Moment hierarchy for the transverse-field Ising ferromagnet on the body-centred cubic lattice, h = 6

Spins 1/2 with Pauli matrices X, Y, Z sit on the infinite body-centred cubic lattice. Its 3D cell has one site (A), and A(1,0,0) is A shifted by (1,0,0) cells. Each cell's four bonds are equivalent, with J = −1: A–A(1,0,0), A–A(0,1,0), A–A(0,0,1), A–A(1,1,1).
H = Σ J ZᵢZⱼ − h Σ Xᵢ counts each bond once, with h = 6. Bound the ground-state energy per site, e.

Bounds and proved ranges are rounded outwards (lower ends down, upper ends up), and a tiny safety margin can shift even round values. Gaps and percentages come from the printed numbers.

Let z be the mean of ⟨ZZ⟩ over the bonds and x that of ⟨X⟩ over the sites. Then e = −4z − 6x. A site's X term anticommutes with its half of its bonds, of norm 4. Their squares add, so e ≥ −√(6² + 4²) ≥ −7.2112.

Any state bounds e from above. These repeat a unit along the given cell vectors, perhaps with commuting or disjoint gates on top, so that interval arithmetic can evaluate them on the infinite lattice.
optimized unit | repeated by | e ≤
one unentangled spin | (1,0,0) (0,1,0) (0,0,1) | −6.25 + 10⁻⁶
one spin with 4 commuting gates exp(−iθSᶻSᶻ), one a bond, in local axes | (1,0,0) (0,1,0) (0,0,1) | −6.2960
one 16-site cluster | (3,2,2) (1,0,−2) (0,2,0) | −6.2726
one 16-site cluster joined by four 4-site gates | (2,2,2) (2,−1,0) (1,2,−1) | −6.2841

The matrix ⟨P†Q⟩ over any list of operators is positive semidefinite in every state. A ground state averaged over symmetries keeps its energy, so entries can be equated under translations and 48 point operations, and many vanish or coincide by spin symmetries and time reversal. Optimizing over the remaining entries, or moments, is a semidefinite program, whose dual certificate is verified in interval arithmetic. The list is centred on A, with 1 included, and reach is the sum of an operator's sites' distances from the centre, in bonds. For example, with A, A(1,0,0), A(−1,0,0), A(0,1,0) as sites 0 to 3, the matrix's real part includes
P \ Q | Z₀ | Z₁ | Z₂ | Z₃ | iY₀
Z₀ | 1 | z | z | z | x
Z₁ | z | 1 | ⟨Z₁Z₂⟩ | ⟨Z₁Z₃⟩ | 0
Z₂ | z | ⟨Z₁Z₂⟩ | 1 | ⟨Z₂Z₃⟩ | 0
Z₃ | z | ⟨Z₁Z₃⟩ | ⟨Z₂Z₃⟩ | 1 | 0
iY₀ | x | 0 | 0 | 0 | 1

rung | operators added (how many) | moments | e ≥ | relative gap to −6.2960 | uncertified z, x | seconds
1 | X, Y, Z to reach 1 (27); H's own bond strings to reach 1 (8) | 16 | −6.4869 | 3.0% | 0.42, 0.80 | <0.1
2 | X, Y, Z to reach 3 (273); H's own bond strings to reach 3 (64) | 150 | −6.3462 | 0.80% | 0.41, 0.78 | 0.6
3 | other Pauli strings on bonds to reach 1 (64) | 282 | −6.3238 | 0.44% | 0.40, 0.79 | 1
4 | other Pauli strings on bonds to reach 3 (512) | 776 | −6.3145 | 0.29% | 0.39, 0.79 | 7

Starting from rung 3's −6.3238, each group of operators is either dropped or extended by one shell, and the extensions' gains were used to choose rung 4:
operators | e ≥ if dropped | next reach (how many) | moments | e ≥ if extended
X, Y, Z | −6.4507 | 4 (567) | 468 | −6.3189
H's own bond strings | −6.3238 | 5 (216) | 423 | −6.3238
other Pauli strings on bonds | −6.3462 | 3 (512) | 776 | −6.3145
products of spins two steps apart | absent | 2 (486) | 1278 | −6.3146
Dropping X, Y, Z costs most, 0.1269 or 456% of that rung's gap.

Rung 4 raises the −7.2112 found by hand to −6.3145, with a separate certificate that isn't printed. So −6.3145 ≤ e ≤ −6.2960, which is 0.0460 to 0.0645 below the unentangled state's −6.25. Quantum Monte Carlo on 1000 sites at temperature 1/10 gives an uncertified −6.3024 ± 0.0023. Minimizing and maximizing a mean under rung 3 and e ≤ −6.2960 bounds it too.
symmetry-averaged mean | rung 4, uncertified | best trial state | proved range
z | 0.390 | 0.402 | 0.258 to 0.522
x | 0.792 | 0.781 | 0.701 to 0.877
ZZ on A–A(1,1,0) (2 steps) | 0.368 | not run | 0.223 to 0.509
ZZ on A–A(1,−1,0) (2 steps) | 0.361 | not run | 0.210 to 0.502
ZZ on A–A(2,1,0) (3 steps) | 0.358 | not run | 0.202 to 0.500
ZZ on A–A(2,−1,0) (3 steps) | 0.356 | not run | 0.196 to 0.499
ZZ on A–A(2,2,0) (4 steps) | 0.360 | not run | not run

At other values of h, rung 3 and a state with commuting gates, its repeating unit and angles chosen afresh for each row, give these bounds, beside the rung's uncertified means:
h | e ≥ | e ≤ | relative gap | z | x | ZZ on A–A(1,1,0)
0 | −4.0001 | −3.9999 | 0.0050% | 1.00 | 0.00 | 1.00
2 | −4.2521 | −4.2505 | 0.038% | 0.94 | 0.25 | 0.94
4 | −5.0197 | −5.0089 | 0.22% | 0.74 | 0.52 | 0.73
8 | −8.1397 | −8.1224 | 0.21% | 0.08 | 0.98 | 0.04
10 | −10.1059 | −10.0986 | 0.072% | 0.06 | 0.99 | 0.02
14 | −14.0734 | −14.0709 | 0.018% | 0.04 | 0.99 | 0.01